An exciton on an ionized acceptor in a cavity of radius 1.5: a lower bound from the local energy, built term by term

Particles 1 and 2 move with masses 1 and 1 and charges −1 and 1, around a fixed particle 3 of charge −1. The distances of 1 and 2 from 3 are a and b, and from each other u. Throughout, ∇² stands for Σ∇ᵢ²/mᵢ and ∇f·∇g for Σ∇ᵢf·∇ᵢg/mᵢ, summed over the moving particles. A hard wall confines them to a ≤ 1.5 and b ≤ 1.5. E is the ground-state energy. In units with ħ = 1, in which the Coulomb energy of unit charges at unit distance is 1,
  H = −∇²/2 + V, with V = 1/a − 1/b − 1/u.
A large variational calculation gives E ≈ 2.89466 (computed). The task is to prove a lower bound without a basis set.

The configurations are |a − b| ≤ u ≤ a + b, with a ≤ 1.5 and b ≤ 1.5. The cosines of the triangle's angles at 1, 2 and 3 are c₁ = (a² + u² − b²)/(2au), c₂ = (b² + u² − a²)/(2bu) and c = (a² + b² − u²)/(2ab). The lowest state is unique and has no nodes, so it is a function of a, b and u. With Δ = ∇²,
  |∇a|² = 1, |∇b|² = 1, |∇u|² = 2, ∇a·∇b = 0, ∇a·∇u = c₁, ∇b·∇u = c₂, Δa = 2/a, Δb = 2/b, Δu = 4/u.

The local energy of φ = exp(−S) is
  W = Hφ/φ = V + ΔS/2 − |∇S|²/2.
For any state ψ of this form, integration by parts gives ⟨ψ|H − W|ψ⟩ = ∫|∇ψ − ψ∇φ/φ|²/2 ≥ 0, so E ≥ inf W (Barta's inequality). Here S must be finite inside the region. It may have cusps, but no kink across a surface, which would add a delta function to W. W is concave in the coefficients of S, so optimizing them is a convex problem with one constraint for each configuration, and only a few constraints are active. Adding a multiple of f to S changes W at the rate Δf/2 − ∇S·∇f. It can raise the best bound by at most its coefficient times the sum of these rates, weighted by the active constraints' Lagrange multipliers. Limits are for ε → 0⁺. Where W diverges, the constraint is that its leading coefficient is not negative, and the rates are those of that coefficient. The rates use the printed coefficients. Multipliers and optimized values are only computed. The multipliers add up to 1, apart from those where W diverges, and negligible ones are left out. “Proved” means that W ≥ the bound, with its denominators cleared, was verified rigorously for all configurations by Bernstein subdivision. Proved bounds are rounded down, and the gaps and their percentages come from the bounds and E as printed.

Start with S = αa + βb + γu + δ ln(2.25 − a²) + η ln(2.25 − b²), for which
  W = (α + 1)/a + (β − 1)/b + (2γ − 1)/u − γ² − 3δ/(2.25 − a²) − 2δa²/(2.25 − a²)² − 3η/(2.25 − b²) − 2ηb²/(2.25 − b²)² − (α − 2δa/(2.25 − a²))²/2 − (β − 2ηb/(2.25 − b²))²/2 − γc₁(α − 2δa/(2.25 − a²)) − γc₂(β − 2ηb/(2.25 − b²)).
With η = −0.6, δ = −1, γ = 0.5, β = 1 and α = −0.2, E ≥ 1.69 is proved, which leaves a gap of 1.2 to the computed E.
At the optimum, the active constraints are:
  (1) a = 0.79, b = 0.94, u = 1.73 (in line on opposite sides of 3): multiplier 1
  (2) a = 1.5 − ε, b = 1 − ε, u = 1 (particle 1 at the wall, 41° apart as seen from 3): ε²W → −δ²/2 − δ/2, multiplier 2.2
  (3) a = 1 + ε, b = ε, u = 1 (particle 2 at 3, in line on the same side of 3): εW → β − 1, multiplier 1.2
  (4) a = 1, b = 1, u = ε (particles 1 and 2 together): εW → 2γ − 1, multiplier 1.2
Constraint (1) lies on b = a + ℓ, u = 2a + ℓ for some ℓ, where
  W = (α + 1)/a + (2γ − 1)/(2a + ℓ) − 12η/((3 + 2a + 2ℓ)(3 − 2a − 2ℓ)) − 32η(a + ℓ)²/((3 + 2a + 2ℓ)²(3 − 2a − 2ℓ)²) − 12δ/(9 − 4a²) − 32δa²/(9 − 4a²)² + (β − 1)/(a + ℓ) − (α + γ − 8δa/(9 − 4a²))²/2 − (β + γ − 8η(a + ℓ)/((3 + 2a + 2ℓ)(3 − 2a − 2ℓ)))²/2.

Each new term comes from a scan of simple ones, with constants sized from the variational wave function. Every candidate in turn is added, with all the coefficients roughly optimized, and one is picked by how much of the gap it closes, with a penalty for a long Δf. The other candidates shown are sampled afterwards, favouring those that gain, but leaving out any that beat it or nearly tie. Pairs of the candidates shown are tried too, though some may be skipped. A pair is kept only if it looks clearly better than those tried that include the term picked and have no tiny coefficient. The search also tries dropping a term that it added earlier, or changing any constant in it. These tries are reported only when they are adopted.

Round 1. About 190 candidates are tried for a term ζf, including these:
  f = ln(2 + b²), Δf = 6/(2 + b²) − 4b²/(2 + b²)².
  f = u²/(a + b), Δf = 12/(a + b) − 2u²/(a(a + b)²) − 2u²/(b(a + b)²) − 4u(c₁ + c₂)/(a + b)² + 4u²/(a + b)³.
  f = (a − b)²/(0.5 + a + b)², Δf = 4(a − b)/(a(0.5 + a + b)²) − 4(a − b)/(b(0.5 + a + b)²) + 4/(0.5 + a + b)² − 4(a − b)²/(a(0.5 + a + b)³) − 4(a − b)²/(b(0.5 + a + b)³) + 12(a − b)²/(0.5 + a + b)⁴.
  f = (a − b)²/(2 + a + b)², Δf = 4(a − b)/(a(2 + a + b)²) − 4(a − b)/(b(2 + a + b)²) + 4/(2 + a + b)² − 4(a − b)²/(a(2 + a + b)³) − 4(a − b)²/(b(2 + a + b)³) + 12(a − b)²/(2 + a + b)⁴.
  f = u², Δf = 12.
  f = bu/(a + b + u), Δf = −(a⁴ − 4a²b² + 2a²bu − 3a²u² − 4ab³ − 2au³ − b⁴ + 2b³u + b²u²)/(abu(a + b + u)²).
  f = (b − u)²/(5 + b + u)², Δf = 4(b − u)/(b(5 + b + u)²) − 8(b − u)/(u(5 + b + u)²) + 2(3 − 2c₂)/(5 + b + u)² − 4(b − u)²/(b(5 + b + u)³) − 8(b − u)²/(u(5 + b + u)³) + 8(b − u)/(5 + b + u)³ + 6(3 + 2c₂)(b − u)²/(5 + b + u)⁴.
With all the coefficients optimized again:
  f | rates at (1), (2), (3), (4) | weighted sum | best ζ | bound
  ln(2 + b²) | −0.69, 0, 0, 0 | −0.69 | −0.40 | 1.93
  u²/(a + b) | −3.6, 0, −1, 0 | −4.8 | −0.15 | 2.27
  (a − b)²/(0.5 + a + b)² | 0.34, 0, −1.5, 0 | −1.5 | no gain (meaning under about 1% of what is left to gain)
  (a − b)²/(2 + a + b)² | 0.12, 0, −0.30, 0 | −0.24 | no gain
  u² | −6.4, 0, 0, 0 | −6.4 | −0.088 | 2.17
  bu/(a + b + u) | −0.79, 0, 0.5, 1 | 1.0 | 0.44 | 2.08
  (b − u)²/(5 + b + u)² | −0.0087, 0, −0.065, −0.13 | −0.24 | −8.2 | 1.77
Keep u²/(a + b), so that S = αa + βb + γu + δ ln(2.25 − a²) + η ln(2.25 − b²) + ζu²/(a + b).
With ζ = −0.15, η = −0.8, δ = −1, γ = 0.5, β = 0.91 and α = 0.09, E ≥ 2.25 is proved, which leaves a gap of 0.64.
At the optimum, the active constraints are:
  (1) a = 0.85, b = 0.96, u = 1.45 (106° apart as seen from 3): multiplier 0.71
  (2) a = 0.617, b = 0.114, u = 0.503 (in line on the same side of 3): multiplier 0.15
  (3) a = 0.71, b = 0.95, u = 0.24 (in line on the same side of 3): multiplier 0.14
  (4) a = 1.5 − ε, b = 1 − ε, u = 1 (particle 1 at the wall, 41° apart as seen from 3): ε²W → −δ²/2 − δ/2, multiplier 2.2

Round 2. About 190 candidates are tried for a term κf, including these:
  f = u³, Δf = 24u.
  f = a³, Δf = 12a.
  f = abu/(1 + a + b + u)³.
  f = au/(5 + a + u), Δf = 4a/(u(5 + a + u)) + 2u/(a(5 + a + u)) + 2c₁/(5 + a + u) − 2a(4 + c₁)/(5 + a + u)² − 2u(2 + c₁)/(5 + a + u)² + 2au(3 + 2c₁)/(5 + a + u)³.
  f = a⁴, Δf = 20a².
  f = ab/(0.5 + a + b)², Δf = 2a/(b(0.5 + a + b)²) + 2b/(a(0.5 + a + b)²) − 8a/(0.5 + a + b)³ − 8b/(0.5 + a + b)³ + 12ab/(0.5 + a + b)⁴.
With all the coefficients optimized again:
  f | rates at (1), (2), (3), (4) | weighted sum | best κ | bound
  u³ | −3.5, 5.8, 2.5, 0 | −1.3 | no gain
  a³ | 1.8, 2.4, 3.6, 0 | 2.1 | 0.12 | 2.48
  abu/(1 + a + b + u)³ | −0.023, 0.14, 0.070, 0 | 0.014 | no gain
  au/(5 + a + u) | −0.209, 0.467, 0.567, 0 | 0.0010 | no gain
  a⁴ | 3.5, 2.8, 4.4, 0 | 3.5 | 0.062 | 2.45
  ab/(0.5 + a + b)² | −0.17, 2.1, −0.10, 0 | 0.18 | 0.090 | 2.28
Keep a³, so that S = αa + βb + γu + δ ln(2.25 − a²) + η ln(2.25 − b²) + ζu²/(a + b) + κa³.
With κ = 0.12, ζ = −0.17, η = −0.73, δ = −0.99, γ = 0.54, β = 0.94 and α = −0.16, E ≥ 2.46 is proved, which leaves a gap of 0.43.
At the optimum, the active constraints are:
  (1) a = 0.57, b = 0.95, u = 0.38 (in line on the same side of 3): multiplier 0.368
  (2) a = 1.11, b = 0.98, u = 2.09 (in line on opposite sides of 3): multiplier 0.31
  (3) a = 0.96, b = 0.92, u = 1.63 (120° apart as seen from 3): multiplier 0.21
  (4) a = 0.354, b = 0.084, u = 0.27 (in line on the same side of 3): multiplier 0.11
  (5) a = 1.456, b = 0.974, u = 0.482 (in line on the same side of 3): multiplier 0.002

Round 3. About 190 candidates are tried for a term νf, including these:
  f = u²/(2 + a + b + u), Δf = 12/(2 + a + b + u) − 2u²/(a(2 + a + b + u)²) − 2u²/(b(2 + a + b + u)²) − 4u(3 + c₁ + c₂)/(2 + a + b + u)² + 4u²(2 + c₁ + c₂)/(2 + a + b + u)³.
  f = (a − b)/(2 + a + b), Δf = −4(2 + 3a + 3b + a² + ab + b²)(a − b)/(ab(2 + a + b)³).
  f = u²/(10 + a + b + u), Δf = 12/(10 + a + b + u) − 2u²/(a(10 + a + b + u)²) − 2u²/(b(10 + a + b + u)²) − 4u(3 + c₁ + c₂)/(10 + a + b + u)² + 4u²(2 + c₁ + c₂)/(10 + a + b + u)³.
  f = ln(2 + b + u), Δf = 2/(b(2 + b + u)) + 4/(u(2 + b + u)) − (3 + 2c₂)/(2 + b + u)².
With all the coefficients optimized again:
  f | rates at (1), (2), (3), (4), (5) | weighted sum | best ν | bound
  u²/(2 + a + b + u) | 0.96, −2.0, −1.0, 1.9, −2.7 | −0.27 | −0.36 | 2.53
  (a − b)/(2 + a + b) | 0.85, −0.096, 0.070, −4.2, −4.4 | −0.17 | −1.3 | 2.63
  u²/(10 + a + b + u) | 0.34, −1.0, −0.45, 0.54, −1.1 | −0.22 | −0.59 | 2.55
  ln(2 + b + u) | 0.24, −1.2, −0.92, 7.9, −5.3 | 0.38 | 0.34 | 2.55
Keep (a − b)/(2 + a + b), so that S = αa + βb + γu + δ ln(2.25 − a²) + η ln(2.25 − b²) + ζu²/(a + b) + κa³ + ν(a − b)/(2 + a + b).
With ν = −1.3, κ = 0.1, ζ = −0.14, η = −0.99, δ = −0.99, γ = 0.54, β = 0.36 and α = 0.17, E ≥ 2.61 is proved, which leaves a gap of 0.28.
At the optimum, the active constraints are:
  (1) a = 0.718, b = 0.363, u = 0.749 (80° apart as seen from 3): multiplier 0.5112
  (2) a = 0.45, b = 0.73, u = 0.28 (in line on the same side of 3): multiplier 0.22
  (3) a = 1.17, b = 1.02, u = 2.19 (in line on opposite sides of 3): multiplier 0.2
  (4) a = 1.17, b = 1.07, u = 2.24 (in line on opposite sides of 3): multiplier 0.06
  (5) a = 0.7, b = 1.4, u = 0.7 (in line on the same side of 3): multiplier 0.008
  (6) a = 1.47, b = 0.97, u = 0.5 (in line on the same side of 3): multiplier 0.0008

Round 4. About 180 candidates are tried for a term τf, including these:
  f = ln(0.2 + (u − a)²), Δf = −4(u − a)/(a(0.2 + (u − a)²)) + 8(u − a)/(u(0.2 + (u − a)²)) + 2(3 − 2c₁)/(0.2 + (u − a)²) + 4(2c₁ − 3)(u − a)²/(0.2 + (u − a)²)².
  f = au/(a + b + u), Δf = (a⁴ + 4a³b − 2a³u + 4a²b² − a²u² − 2ab²u − b⁴ + 3b²u² + 2bu³)/(abu(a + b + u)²).
  f = bu/(2 + b + u)², Δf = 4b/(u(2 + b + u)²) + 2u/(b(2 + b + u)²) + 2c₂/(2 + b + u)² − 4b(4 + c₂)/(2 + b + u)³ − 4u(2 + c₂)/(2 + b + u)³ + 6bu(3 + 2c₂)/(2 + b + u)⁴.
  f = ln(3 + a − b + u), Δf = 2/(a(3 + a − b + u)) − 2/(b(3 + a − b + u)) + 4/(u(3 + a − b + u)) − 2(2 + c₁ − c₂)/(3 + a − b + u)².
  f = a/(2 + b + u), Δf = 2/(a(2 + b + u)) − 2a/(b(2 + b + u)²) − 4a/(u(2 + b + u)²) − 2c₁/(2 + b + u)² + 2a(3 + 2c₂)/(2 + b + u)³.
With all the coefficients optimized again:
  f | rates at (1), (2), (3), (4), (5), (6) | weighted sum | best τ | bound
  ln(0.2 + (u − a)²) | 6.3, 13, −5.0, −5.2, 25, −9.1 | 5.0 | 0.0086 | 2.652
  au/(a + b + u) | −0.034, 0.63, −1.4, −1.3, −1.0, −14 | −0.26 | −0.13 | 2.651
  bu/(2 + b + u)² | 0.043, 0.25, −0.14, −0.15, −0.59, −1.7 | 0.034 | 0.54 | 2.642
  ln(3 + a − b + u) | −0.23, 2.7, −1.2, −1.2, 1.2, −15 | 0.16 | 0.61 | 2.667
  a/(2 + b + u) | −0.089, 0.81, −0.17, −0.15, 1.1, −6.1 | 0.094 | 0.50 | 2.660
Keep ln(3 + a − b + u), so that S = αa + βb + γu + δ ln(2.25 − a²) + η ln(2.25 − b²) + ζu²/(a + b) + κa³ + ν(a − b)/(2 + a + b) + τ ln(3 + a − b + u).
With τ = 0.6, ν = −1.5, κ = 0.14, ζ = −0.08, η = −0.99, δ = −0.97, γ = 0.303, β = 0.49 and α = 0.04, E ≥ 2.65 is proved, which leaves a gap of 0.24.
At the optimum, the active constraints are:
  (1) a = 0.637, b = 0.46, u = 0.752 (85° apart as seen from 3): multiplier 0.82
  (2) a = 1.23, b = 1.23, u = 2.46 (in line on opposite sides of 3): multiplier 0.13
  (3) a = 0.4, b = 0.46, u = 0.06 (in line on the same side of 3): multiplier 0.02
  (4) a = 1.39, b = 0.81, u = 0.58 (in line on the same side of 3): multiplier 0.01
  (5) a = 1.22, b = 1.22, u = 2.44 (in line on opposite sides of 3): multiplier 0.01
  (6) a = 1.23, b = 1.2, u = 2.43 (in line on opposite sides of 3): multiplier 0.01
Constraint (2) lies on b = a, u = 2a, where
  W = (2α + 2β + 2γ − 1)/(2a) + 6κa + τ/(a(3 + 2a)) − 2τ/(3 + 2a)² − 12(δ + η)/(9 − 4a²) − 32(δ + η)a²/(9 − 4a²)² − (α + γ + ζ + 3κa² + ν/(2 + 2a) + 2τ/(3 + 2a) − 8δa/(9 − 4a²))²/2 − (β + γ + ζ − ν/(2 + 2a) − 8ηa/(9 − 4a²))²/2.

Round 5. About 180 candidates are tried for a term ξf, including these:
  f = a²/(2 + a), Δf = 6/(2 + a) − 6a/(2 + a)² + 2a²/(2 + a)³.
  f = ln(3 + a² + b²), Δf = 12/(3 + a² + b²) − 4a²/(3 + a² + b²)² − 4b²/(3 + a² + b²)².
  f = a²/(1 + a), Δf = 6/(1 + a) − 6a/(1 + a)² + 2a²/(1 + a)³.
  f = ln(0.5 + a² + b²), Δf = 12/(0.5 + a² + b²) − 4a²/(0.5 + a² + b²)² − 4b²/(0.5 + a² + b²)².
With all the coefficients optimized again:
  f | rates at (1), (2), (3), (4), (5), (6) | weighted sum | best ξ | bound
  a²/(2 + a) | 0.51, −1.9, 1.2, −5.7, −1.8, −1.9 | 0.10 | 0.88 | 2.711
  ln(3 + a² + b²) | 0.86, −2.6, 1.3, −4.3, −2.5, −2.4 | 0.30 | 0.51 | 2.740
  a²/(1 + a) | 0.66, −2.5, 1.8, −7.2, −2.3, −2.5 | 0.13 | 0.53 | 2.705
  ln(0.5 + a² + b²) | 2.1, −4.6, 4.4, −7.9, −4.5, −4.4 | 1.0 | 0.089 | 2.719
Keep ln(3 + a² + b²), so that S = αa + βb + γu + δ ln(2.25 − a²) + η ln(2.25 − b²) + ζu²/(a + b) + κa³ + ν(a − b)/(2 + a + b) + τ ln(3 + a − b + u) + ξ ln(3 + a² + b²).
With ξ = 0.5, τ = 0.9, ν = −2.4, κ = 0.09, ζ = −0.08, η = −0.99, δ = −0.99, γ = 0.214, β = 0.144 and α = 0.095, E ≥ 2.734 is proved, which leaves a gap of 0.16.

In all, S = 0.095a + 0.144b + 0.214u − 0.99 ln(2.25 − a²) − 0.99 ln(2.25 − b²) − 0.08u²/(a + b) + 0.09a³ − 2.4(a − b)/(2 + a + b) + 0.9 ln(3 + a − b + u) + 0.5 ln(3 + a² + b²)
gives E ≥ 2.734. The gap is 13% of the first one. Optimized, all the terms give 2.740, and leaving out one that was added earlier would give:
  without u²/(a + b): 2.66
  without a³: 2.62
  without (a − b)/(2 + a + b): 2.57
  without ln(3 + a − b + u): 2.63